Completing the square for Li₂H₄⁹⁺ as a flat double fork

Nucleus 1 (charge 3) is at (0,0,0.25); nucleus 2 (charge 3) is at (0,0,−0.25); nuclei 3,4 (charge 1) are at height z = 0.85, 0.25 from the z axis, at azimuths 0° and 180°; nuclei 5,6 (charge 1) are at height z = −0.85, 0.25 from the z axis, at azimuths 0° and 180°. They are held fixed. An electron in ℝ³, at distances r₁, …, r₆ from them, has H = −½Δ − 3/r₁ − 3/r₂ − 1/r₃ − 1/r₄ − 1/r₅ − 1/r₆ in atomic units. We bound its ground energy E from below by an inequality that holds point by point.

Bounds are rounded outwards (lower ones down, upper ones up). Gaps, and the percentages of them closed, come from the printed numbers.

For any real vector field F, ‖∇ψ + Fψ‖² ≥ 0 shows that E is at least the infimum of W = V + ½div F − ½|F|², V being H's potential. With unit vectors uᵢ pointing away from the nuclei, div uᵢ = 2/rᵢ. So F = 3u₁ + 3u₂ + u₃ + u₄ + u₅ + u₆ cancels V exactly, but reaches |F| = 10 far away and proves only E ≥ −50.

The point group D₂h makes the sites within {1,2} and {3–6} equivalent. The distances are
site | to 1 | to 2 | to 3 | to 4 | to 5 | to 6
1 | 0 | 0.5 | 0.65 | 0.65 | 1.13 | 1.13
3 | 0.65 | 1.13 | 0 | 0.5 | 1.7 | 1.77

Keep those cusps but let F = Σ fᵢuᵢ weaken with tᵢ = rᵢ/(rᵢ + 0.8). Then V + ½div F = Σ [(fᵢ − Zᵢ)/rᵢ + ½uᵢ·∇fᵢ], Zᵢ being the charges. Tuning the coefficients, and then searching among round ones nearby, gives
f₁ = 3 − 4t₁ + 2.5t₁² + 11t₁t₂ + 0.5t₁(t₃+t₄) + 3.5t₁(t₅+t₆),
f₃ = 1 − 3t₃ − 6.5t₃² − t₃t₂ − 0.5t₃t₄ − 0.5t₃t₅ + 1.5t₃t₆,
and the others by symmetry. Far away every t is 1, so Σ fᵢ = 2×20.5 + 4×(−9) = 5 and W = −12.5. At some nearer points, in floating point, with W from the two rounded columns before it:
point | all tᵢ | all fᵢ | V + ½div F | ½F² | W
centroid | 0.24 0.24 0.53 0.53 0.53 0.53 | 3.81 3.81 −2.36 −2.36 −2.36 −2.36 | −13.258 | 0.000 | −13.258
midway 3–4 | 0.43 0.58 0.24 0.24 0.68 0.68 | 6.62 5.61 −0.09 −0.09 −4.44 −4.44 | −8.339 | 5.976 | −14.315
midway 1–3 | 0.29 0.50 0.29 0.38 0.64 0.64 | 5.04 4.71 −0.42 −1.05 −3.67 −3.86 | −8.895 | 5.272 | −14.167
midway 1–5 | 0.41 0.14 0.59 0.60 0.41 0.45 | 3.93 3.79 −3.03 −3.19 −1.37 −1.72 | −9.513 | 6.613 | −16.126
midway 3–5 | 0.31 0.31 0.52 0.55 0.52 0.55 | 4.35 4.35 −2.28 −2.67 −2.28 −2.67 | −10.147 | 5.918 | −16.065
At a nucleus W stays finite, but can depend on the direction of approach: −16.27 ± 0.16 at 1 and −13.10 ± 1.53 at 3. The lowest value that a search finds is −16.662, at the distances 0.60, 0.33, 1.2, 1.2, 0.72, 0.72 from the nuclei. Points prove nothing between them, so interval arithmetic covers space, up to symmetry, with about 300000 boxes, and proves W ≥ −16.67 in all of them and beyond. Hence E ≥ −16.67.

W is concave in the coefficients, so tuning them is a convex problem. The proved floors below come from unrounded coefficients, tuned with a penalty on their size and a margin far away to spare boxes; the last column is the optimum without those, on sample points and uncertified. If ten million boxes give no proof, the penalty is raised, and the table counts only the last try. Gaps are measured from the top of −15.924 ≤ E ≤ −15.908, which 17 Sturmian shells give in 1.8 s.
terms in fᵢ | coefficients | E ≥ | gap/(−E) | boxes | time | optimum
tᵢ | 2 | −21.3 | 34% | 7000 | 0.4 s | −21.2
up to tᵢ² | 4 | −18.1 | 14% | 20000 | 0.3 s | −18.1
up to tᵢ⁴ | 8 | −17.5 | 10% | 100000 | 0.5 s | −17.5
up to tᵢ², tᵢtⱼ | 12 | −16.2 | 1.8% | 1000000 | 4.8 s | −16.18
up to tᵢ³, tᵢtⱼ | 14 | −16.06 | 0.96% | 2000000 | 8.5 s | −16.05
up to tᵢ⁴, tᵢtⱼ, tᵢ²tⱼ, tᵢtⱼ² | 32 | −16.013 | 0.66% | 4000000 | 16 s | −15.930

From the optimum −18.1, two more powers of tᵢ close 27% of the gap, and the products tᵢtⱼ instead close 88%. Leaving out one product and its symmetric partners lowers the optimum −16.18 to −16.62 for t₁t₂ (0.5 apart), −16.47 for t₁t₅ (1.13 apart), −16.31 for t₃t₅ (1.7 apart) and −16.28 for t₁t₃ (0.65 apart), but widens the fourth row's optimal gap by under a fifth for t₃t₄ (0.5 apart) or t₃t₆ (1.77 apart).